One electron on the bare nuclei of C₂H₅BO₃ (SMILES CC(=O)B(O)O)

The 11 nuclei of C₂H₅BO₃ are fixed by this idealized Z-matrix, in bohr and degrees:
C1
C2 C1 2.85
O3 C2 2.3 C1 120
B4 C2 2.95 C1 121 O3 180
O5 B4 2.75 C2 120 C1 180
O6 B4 2.75 C2 120 C1 0
H7 C1 2.1 C2 110 O3 −120
H8 C1 2.1 C2 111 O3 0
H9 C1 2.1 C2 110 O3 120
H10 O5 1.85 B4 105 C2 90
H11 O6 1.85 B4 105 C2 −90
One nonrelativistic electron in ℝ³ has H = −½Δ − Σ Zᵢ/rᵢ in atomic units. We enclose the deepest levels of this ion, C₂H₅BO₃⁴⁵⁺.

Bounds are rounded outwards (lower ones down, upper ones up). Percentages come from the printed numbers.

Near a nucleus Z, the other 10 attract by Φ + U₁ + U₂ + …, where the multipole Uₗ has the angular mean square (Mₗrˡ)²/(2l+1), so M₁ is the field. Its 1s level should be near e = −Z²/2 − Φ. Distances are shown rounded, but all sums use them unrounded.
C1: Φ = 6/2.85 + 8/4.47 + 5/5.05 + 8/7.54 + 8/5.79 + 3×1/2.1 + 1/8.19 + 1/6.30 ≈ 9.038, so e ≈ −27.038. The fields, 0.74 from C2, 0.40 from O3, 0.24 from O6, 0.23 from H7 and 6 more, combine to M₁ = 1.33; M₂ = 0.262 and M₃ = 0.193.
C2: Φ = 6/2.85 + 8/2.3 + 5/2.95 + 2×8/4.94 + 2×1/4.08 + 1/4.10 + 2×1/5.64 ≈ 11.608, so e ≈ −29.608. The fields, 1.5 from O3, 0.74 from C1, 0.57 from B4, 0.33 from O5 and 6 more, combine to M₁ = 0.555; M₂ = 0.716 and M₃ = 0.374.
O3: Φ = 6/4.47 + 6/2.3 + 5/4.54 + 8/5.45 + 8/6.99 + 2×1/5.84 + 1/4.75 + 1/6.01 + 1/7.65 ≈ 8.515, so e ≈ −40.515. The fields, 1.1 from C2, 0.30 from C1, 0.27 from O5, 0.24 from B4 and 6 more, combine to M₁ = 1.96; M₂ = 0.575 and M₃ = 0.218.
B4: Φ = 6/5.05 + 6/2.95 + 8/4.54 + 2×8/2.75 + 2×1/5.58 + 1/6.81 + 2×1/3.69 ≈ 11.851, so e ≈ −24.351. The fields, 1.1 from O5, 1.1 from O6, 0.69 from C2, 0.39 from O3 and 6 more, combine to M₁ = 0.201; M₂ = 0.584 and M₃ = 0.293.
O5: Φ = 6/7.54 + 6/4.94 + 8/5.45 + 5/2.75 + 8/4.76 + 2×1/8.16 + 1/9.04 + 1/1.85 + 1/5.48 ≈ 8.055, so e ≈ −40.055. The fields, 0.66 from B4, 0.35 from O6, 0.29 from H10, 0.27 from O3 and 6 more, combine to M₁ = 1.46; M₂ = 0.288 and M₃ = 0.153.
O6: Φ = 6/5.79 + 6/4.94 + 8/6.99 + 5/2.75 + 8/4.76 + 2×1/5.71 + 1/7.87 + 1/5.48 + 1/1.85 ≈ 8.093, so e ≈ −40.093. The fields, 0.66 from B4, 0.35 from O5, 0.29 from H11, 0.25 from C2 and 6 more, combine to M₁ = 1.44; M₂ = 0.284 and M₃ = 0.153.

Cutting space into disjoint balls and their exterior, with Neumann conditions, lowers every level. For a nucleus alone in a ball of radius d, the slopes of hydrogen's regular s and p solutions at Zd give floors, in units of Z²: O (d = 1) has its first two levels above −0.501×64 and −0.159×64; C (d = 0.9) has its first two levels above −0.504×36 and −0.183×36; B (d = 0.8) has its first two levels above −0.53×25 and −0.205×25; H (d = 0.5) has no level under −3.056. In C2's ball the others attract by at most Σ Z/(distance − 0.9) ≈ 6/1.95 + 8/1.4 + 5/2.05 + 2×8/4.04 + 2×1/3.18 + 1/3.20 + 2×1/4.74, which rounds up to 16.6. The exterior's potential is harmonic, so it is lowest on some ball's surface. For each ball, here are that attraction, the floors under its first two levels, and the floor under the potential on its surface.
ball | others | first | second | surface
C1 | 12.2 | −30.4 | −18.8 | −18.9
C2 | 16.6 | −34.8 | −23.2 | −23.3
O3 | 12.0 | −44.1 | −22.2 | −20.0
B4 | 15.9 | −29.2 | −21.1 | −22.2
O5, O6 | 11.1 | −43.2 | −21.3 | −19.1
H11 (the worst H) | 13.2 | −16.3 | – | −15.2
So at most 6 levels lie under ρ = −23.3, set by C2's surface, and the ground energy is at least −44.1, against −1058 for the united atom.

With that count, Temple's lower bound lies about σ²/(−23.3 − e) under the energy of a trial function with variance σ². A plain 1s has σ² ≈ M₁²/Z² + 9M₂²/2Z⁴ + 45M₃²/Z⁶. The factor 1 + Σ Uₗ(1/(lZ²) + r/((l+1)Z)), over l ≤ L, cancels those multipoles and gains about 9M₁²/4Z⁴ + 15M₂²/2Z⁶ + 525M₃²/8Z⁸.
C1: σ² ≈ 1.33²/36 + 0.262²/288 + 0.193²/1037 ≈ 0.049, and with every remainder bounded it is at most 0.050, costing 0.050/3.74 = 0.013. Polarizing gains 0.0031 + 1.1×10⁻⁵ + 1.5×10⁻⁶, and leaves σ² ≤ 0.00056, 0.00015, 9.7×10⁻⁵ for L = 1, 2, 3.
C2: σ² ≈ 0.555²/36 + 0.716²/288 + 0.374²/1037 ≈ 0.010, and with every remainder bounded it is at most 0.011, costing 0.011/6.31 = 0.0017. Polarizing gains 0.00053 + 8.2×10⁻⁵ + 5.5×10⁻⁶, and leaves σ² ≤ 0.0021, 0.00021, 3.3×10⁻⁵ for L = 1, 2, 3.
O3: σ² ≈ 1.96²/64 + 0.575²/910 + 0.218²/5825 ≈ 0.060, and with every remainder bounded it is at most 0.061, costing 0.061/17.2 = 0.0035. Polarizing gains 0.0021 + 9.5×10⁻⁶ + 1.9×10⁻⁷, and leaves σ² ≤ 0.00056, 4.9×10⁻⁵, 3.7×10⁻⁵ for L = 1, 2, 3.
B4: σ² ≈ 0.201²/25 + 0.584²/139 + 0.293²/347 ≈ 0.0043, and with every remainder bounded it is at most 0.0046, costing 0.0046/1.05 = 0.0044. Polarizing gains 0.00015 + 0.00016 + 1.4×10⁻⁵, and leaves σ² ≤ 0.0030, 0.00035, 4.8×10⁻⁵ for L = 1, 2, 3.
O5: σ² ≈ 1.46²/64 + 0.288²/910 + 0.153²/5825 ≈ 0.033, and with every remainder bounded it is at most 0.034, costing 0.034/16.8 = 0.0020. Polarizing gains 0.0012 + 2.4×10⁻⁶ + 9.2×10⁻⁸, and leaves σ² ≤ 0.00014, 1.6×10⁻⁵, 1.2×10⁻⁵ for L = 1, 2, 3.
O6: σ² ≈ 1.44²/64 + 0.284²/910 + 0.153²/5825 ≈ 0.032, and with every remainder bounded it is at most 0.033, costing 0.033/16.8 = 0.0020. Polarizing gains 0.0011 + 2.3×10⁻⁶ + 9.2×10⁻⁸, and leaves σ² ≤ 0.00014, 1.6×10⁻⁵, 1.1×10⁻⁵ for L = 1, 2, 3.

Lehmann's method treats the 6 functions together: if (H−λ)(H−ρ) is negative on the span of m of them, m levels lie between λ and ρ. Terms between sites are bounded by Cauchy–Schwarz. This and Ritz's upper bounds take 0.7 s of interval arithmetic. The table has each level's enclosure without polarization, its widths before rounding as L grows, and the best enclosure.
level | near | L=0 | widths at L=1, 2, 3 | best | width/Φ
1 | O3 | [−40.5190, −40.5154] | 3×10⁻⁵, 3×10⁻⁶, 2×10⁻⁶ | [−40.517554, −40.517551] | 4×10⁻⁵%
2 | O6 | [−40.0951, −40.0931] | 8×10⁻⁶, 8×10⁻⁷, 6×10⁻⁷ | [−40.0942613, −40.0942606] | 9×10⁻⁶%
3 | O5 | [−40.0568, −40.0547] | 8×10⁻⁶, 9×10⁻⁷, 6×10⁻⁷ | [−40.0559131, −40.0559124] | 9×10⁻⁶%
4 | C2 | [−29.6095, −29.6077] | 0.0003, 3×10⁻⁵, 6×10⁻⁶ | [−29.608384, −29.608377] | 6×10⁻⁵%
5 | C1 | [−27.051, −27.037] | 0.0001, 4×10⁻⁵, 2×10⁻⁵ | [−27.04065, −27.04062] | 0.0003%
6 | B4 | [−24.3558, −24.3513] | 0.003, 0.0003, 5×10⁻⁵ | [−24.35175, −24.35170] | 0.0004%

The O levels spread over at least 0.461, from O3 up to O5. The C levels spread over at least 2.56, from C2 up to C1. To more digits C1's e is in [−27.0375305, −27.0375304], so level 5 lies between 0.00308 and 0.00312 below it. The balls' −44.1 was 8.8% too low.